Young-diagram inequalities for an SU(3) strip with two sites, three triangles and one pentagon per cell

For each n ∈ ℤ, the sites aₙ and bₙ have three states (colours), P swaps two sites, and

H = Σₙ [P(aₙ, bₙ) + P(aₙ, aₙ₊₁) + P(aₙ, bₙ₊₁) + P(bₙ, aₙ₊₁) + P(bₙ, bₙ₊₂)].

Bound the ground-state energy per cell, e, in exact rationals.

Bounds and percentage ranges are rounded outwards (lower ends down, upper ends up), but values after ≈ are rounded to the nearest. The gap and percentages come from the printed bounds.

Averaged over n, let x = ⟨P(aₙ, bₙ)⟩, y = ⟨P(aₙ, aₙ₊₁)⟩, z = ⟨P(aₙ, bₙ₊₁) + P(bₙ, aₙ₊₁)⟩/2 and u = ⟨P(bₙ, bₙ₊₂)⟩, so that e = x + y + 2z + u. A block here is two groups of sites, with one coupling inside each and one between them. The sum P(A) of all swaps in a group equals Σ(column − row) over the boxes of its Young diagram, which has at most three rows and is written by row lengths. The swaps across are P(A; B) = P(A ∪ B) − P(A) − P(B), and α⊗β → γ gives the diagrams of A, B and A ∪ B. A block's lowest level, averaged over its images under the lattice's symmetries, is a linear inequality on the means, and a linear program combines these.

Single bonds give x ≥ −1, y ≥ −1, z ≥ −1 and u ≥ −1, so e ≥ −1 − 1 − 2 − 1 = −5. Such blocks of three gain nothing in x, y, z and u alone.

Blocks of four sites:
- P(b₁, a₃; a₂, b₃) is least for [11]⊗[2] → [211], at −2 + 1 − 1 = −2, tied with [2]⊗[11] → [211] and [2]⊗[2] → [22], so x + y + z + u ≥ −2 (the last optimum had −4).
- P(a₁, a₂; b₁, b₂) is least for [11]⊗[2] → [211], at −2 + 1 − 1 = −2, tied with [2]⊗[11] → [211] and [2]⊗[2] → [22], so x + z ≥ −1 (was −2).
- P(a₁, a₃; a₂, b₂) is least for [11]⊗[2] → [211], at −2 + 1 − 1 = −2, tied with [2]⊗[11] → [211] and [2]⊗[2] → [22], so y + z ≥ −1 (was −2).
- P(b₁, a₂, a₄; b₃) is least for [21]⊗[1] → [211], at −2 − 0 = −2, so 2z + u ≥ −2 (was −3).
Then e = (2/3)(x + y + z + u) + (1/3)(x + z) + (1/3)(y + z) + (1/3)(2z + u) ≥ −4/3 − 1/3 − 1/3 − 2/3 = −8/3 ≈ −2.6667. An optimal point is x = −1/3, y = −1/3, z = −2/3, u = −2/3.

Blocks of five sites:
- P(b₁, a₂, a₄, b₅; b₃) is least for [22]⊗[1] → [221], at −2 − 0 = −2, tied with [31]⊗[1] → [311], so z + u ≥ −1 (was −4/3).
Then e = (1/2)(x + y + z + u) + (1/2)(x + z) + (1/2)(y + z) + (1/2)(z + u) ≥ −1 − 1/2 − 1/2 − 1/2 = −5/2 = −2.5. An optimal point is x = −1/2, y = −1/2, z = −1/2, u = −1/2.

Blocks of six sites:
- P(a₁, b₁, b₂, a₃, b₃; a₂) is least for [32]⊗[1] → [321], at 0 − 2 = −2, tied with [41]⊗[1] → [411], so x + 2y + 2z ≥ −2 (was −5/2).
- P(b₁, a₂, a₃, a₄, b₅; b₃) is least for [32]⊗[1] → [321], at 0 − 2 = −2, tied with [41]⊗[1] → [411], so x + 2z + 2u ≥ −2 (was −5/2).
Then e = (1/2)(x + 2y + 2z) + (1/2)(x + 2z + 2u) ≥ −1 − 1 = −2. An optimal point is x = −1, y = −1/2, z = 0, u = −1/2.

Bring in the uncoupled p = ⟨P(bₙ, bₙ₊₁)⟩, q = ⟨P(aₙ, bₙ₊₂) + P(bₙ, aₙ₊₂)⟩/2 and r = ⟨P(aₙ, aₙ₊₂)⟩, which must cancel in the end:
- 4P(a₁, b₁, b₂, a₃, b₃; a₂) + P(a₁, b₁, b₂, a₃, b₃) is least for [221]⊗[1] → [222], at 4(−3 + 2) + (−2) = −6, tied with [32]⊗[1] → [321], so 6x + 8y + 10z + u + 2p + 2q + r ≥ −6.
- 3P(a₁, b₁, a₃; a₂) − P(a₁, b₁, a₃) is least for [21]⊗[1] → [211], at 3(−2 − 0) − 0 = −6, tied with [3]⊗[1] → [31], so −x + 6y + 3z − q − r ≥ −6.
- −2P(a₁, b₁; a₃) + P(a₁, b₁) is least for [11]⊗[1] → [21], at −2(0 + 1) + (−1) = −3, tied with [2]⊗[1] → [3], so x − 2q − 2r ≥ −3.
- −2P(b₂, a₃; b₁) + P(b₂, a₃) is least for [11]⊗[1] → [21], at −2(0 + 1) + (−1) = −3, tied with [2]⊗[1] → [3], so z − 2p − 2q ≥ −3.
- −2P(b₁, b₃; b₂) + P(b₁, b₃) is least for [11]⊗[1] → [21], at −2(0 + 1) + (−1) = −3, tied with [2]⊗[1] → [3], so u − 4p ≥ −3.
Then e = (2/21)(6x + 8y + 10z + u + 2p + 2q + r) + (5/126)(−x + 6y + 3z − q − r) + (37/84)(x + 2z + 2u) + (1/36)(x − 2q − 2r) + (1/21)(z − 2p − 2q) + (1/42)(u − 4p) ≥ −4/7 − 5/21 − 37/42 − 1/12 − 1/7 − 1/14 = −167/84 ≈ −1.9881. An optimal point is x = −4/105, y = −11/20, z = −44/105, u = −59/105, p = 64/105, q = 143/210, r = 4/5.

Bring in the uncoupled t = ⟨P(aₙ, bₙ₊₃) + P(bₙ, aₙ₊₃)⟩/2, which must cancel in the end:
- −2P(a₃, a₄; b₁) + P(a₃, a₄) is least for [11]⊗[1] → [21], at −2(0 + 1) + (−1) = −3, tied with [2]⊗[1] → [3], so y − 2q − 2t ≥ −3.
- −3P(b₁, b₃, a₄; b₂) + P(b₁, b₃, a₄) is least for [111]⊗[1] → [211], at −3(−2 + 3) + (−3) = −6, tied with [21]⊗[1] → [31] and [3]⊗[1] → [4], so z + u − 6p − 3q + t ≥ −6.
- −2P(b₁, a₂; a₄) + P(b₁, a₂) is least for [11]⊗[1] → [21], at −2(0 + 1) + (−1) = −3, tied with [2]⊗[1] → [3], so z − 2r − 2t ≥ −3.
Then e = (20/207)(6x + 8y + 10z + u + 2p + 2q + r) + (1/27)(−x + 6y + 3z − q − r) + (181/414)(x + 2z + 2u) + (25/1242)(x − 2q − 2r) + (1/207)(y − 2q − 2t) + (2/69)(z + u − 6p − 3q + t) + (2/207)(z − 2p − 2q) + (2/207)(z − 2r − 2t) ≥ −40/69 − 2/9 − 181/207 − 25/414 − 1/69 − 4/23 − 2/69 − 2/69 = −821/414 ≈ −1.9831. An optimal point is x = −19/1035, y = −554/1035, z = −454/1035, u = −127/230, p = 193/345, q = 1493/2070, r = 177/230, t = 23/45.

All two-group blocks of up to six among nine consecutive sites (ordered a₁, b₁, a₂, …), with 13 unknowns, give e ≥ −1.9812 from 9 inequalities, a separate certificate that is not printed. The uncoupled p, q, r and t were picked with hindsight, by trying subsets of the means in this program's certificate.

From above, take products of antisymmetrized blocks. A swap is −1 inside one, and between blocks its mean is the chance of equal colours. Periods of 1, 2, 3 and 4 cells were searched.
- Single sites, repeated every four cells: give colour 1 to a₁, a₃, b₃, colour 2 to b₁, b₄ and colour 3 to a₂, b₂, a₄. Then x = (2×0 + 2×1)/4 = 1/2, y = 0, z = 0 and u = 0, so e ≤ 1/2 = 0.5.
- Pairs, repeated every three cells: antisymmetrize a₁b₁ in colours {1, 2}, a₂b₂ in colours {1, 3} and a₃b₃ in colours {2, 3}. Then x = −1, y = 1/4, z = 1/4 and u = 1/4, so e ≤ 0.
- Up to three sites, repeated every four cells: antisymmetrize a₁b₁a₂ in a singlet, b₂a₃b₄ in a singlet and b₃a₄ in colours {1, 2}. Then x = (−1 + 3×1/3)/4 = 0, y = (−1 + 3×1/3)/4 = 0, z = (−4×1 + 4×1/3)/8 = −1/3 and u = (3×1/3 − 1)/4 = 0, so e ≤ −2/3 ≈ −0.6667.

Numerically, weighted clusters of 9 sites certify e ≥ −1.721 (1 s), and a matrix-product state of bond dimension 32 certifies e ≤ −1.243 (4 s). The gap between the rational bounds −1.9812 (from all two-group blocks) and −2/3 is 1.31, about 45% of the best upper bound's depth below the infinite-temperature energy of 5/3. By the numerical bounds, the rational lower bound's own error is 19 to 57% of that gap.

The matrix-product state has x = −0.179, y = −0.187, z = −0.358, u = −0.162, p = 0.466, q = 0.454, r = 0.516 and t = 0.389 (uncertified).

With coupling J on the u bonds, e = x + y + 2z + Ju. Keep to coupled pairs. Other blocks then matter too:
- 2P(b₁, b₃; a₂) − P(b₁, b₃) is least for [11]⊗[1] → [111], at 2(−3 + 1) − (−1) = −3, tied with [2]⊗[1] → [21], so 4z − u ≥ −3.

J | optimal x, y, z, u | e ≥
0 to 1 | −2/9, −1/9, −7/9, −1/9 | −17/9 − (1/9)J
1 to 4 | 0, −1, 0, −1 | −1 − J